An electron in an orthorhombic nanocrystal with 12 facets

In nm, the crystal is cut out by x ≤ 2, z ≤ 3 and x + y + z ≤ 5, with their images under all sign changes. Bound the lowest eigenvalue λ of the continuum −∇² with hard walls, and the confinement energy 38.1λ/m meV for an effective mass of m = 0.13 electron masses.

Bounds are rounded outwards (lower ones down, upper ones up). Gaps, percentages and energies in meV come from the printed bounds.

facet | copies | corners | area | distance from (0, 0, 0) | copies×area/distance
x = 2 | 2 | (2, 0, −3), (2, 3, 0), (2, 0, 3), (2, −3, 0) | 18 | 2 | 18
z = 3 | 2 | (0, −2, 3), (2, 0, 3), (0, 2, 3), (−2, 0, 3) | 8 | 3 | 16/3
x + y + z = 5 | 8 | (2, 3, 0), (0, 5, 0), (0, 2, 3), (2, 0, 3) | 6√3 | 5√3/3 | 144/5

The volume is 24 + 16 + 80 = 120, and a ball of that volume has a lower level (Faber–Krahn), so λ ≥ 1.054. A trial state that is constant on scaled copies of the surface gives λ ≤ π²Σ(area/distance)/(3×volume) ≈ π²×52.133/(3×120.00), at most 1.430.

The section at height z or −z has the area S = 32 − 8z for 0 ≤ z ≤ 3. By Faber–Krahn in the plane it costs at least V = (2.4048255…)²π/S, so the lowest level of −f″ + Vf is a lower bound. With each slab's least V, integrate −f″ + Vf = 1f downwards from f(3) = 0:

down to z | largest S | V ≥ | −f′/f
2.8 | 9.600 | 1.89 | 5.06
2.6 | 11.20 | 1.62 | 2.59
2.4 | 12.80 | 1.41 | 1.76
2.2 | 14.40 | 1.26 | 1.34
2 | 16.00 | 1.13 | 1.08
1.8 | 17.60 | 1.03 | 0.892
1.6 | 19.20 | 0.946 | 0.748
1.4 | 20.80 | 0.873 | 0.628
1.2 | 22.40 | 0.811 | 0.524
1 | 24.00 | 0.757 | 0.430
0.8 | 25.60 | 0.709 | 0.342
0.6 | 27.20 | 0.667 | 0.258
0.4 | 28.80 | 0.630 | 0.174
0.2 | 30.40 | 0.597 | 0.090
0 | 32.00 | 0.567 | 0.0030

With no node and f still growing at the middle, λ ≥ 1. Among states even under x → −x, y → −y and z → −z, Liu's Crouzeix–Raviart bound (7160 faces) puts the first two levels above 1.16 and 2.67. Given the second, Lehmann–Goerisch turns each Ritz upper bound into a lower one, here with polynomials on 47 tetrahedra:

degree | functions | lower | upper | gap/upper | time
2 | 69 | 1.213 | 1.234 | 1.7% | 10 ms
3 | 224 | 1.22204 | 1.22300 | 0.078% | 20 ms
4 | 522 | 1.22242 | 1.22261 | 0.016% | 40 ms
6 | 1735 | 1.222510 | 1.222532 | 0.0018% | 0.2 s

With 1.222510 ≤ λ ≤ 1.222532, the energy is 358.289 to 358.296 meV, of which Faber–Krahn proves 86% and the slices 82%. The lowest level that is odd under x → −x lies in [3.1719, 3.1732], by the same method, so it is 571.31 to 571.71 meV higher. The lowest level that is odd under y → −y lies in [2.03826, 2.03865], by the same method, so it is 239.07 to 239.20 meV higher. The lowest level that is odd under z → −z lies in [2.22046, 2.22098], by the same method, so it is 292.46 to 292.63 meV higher.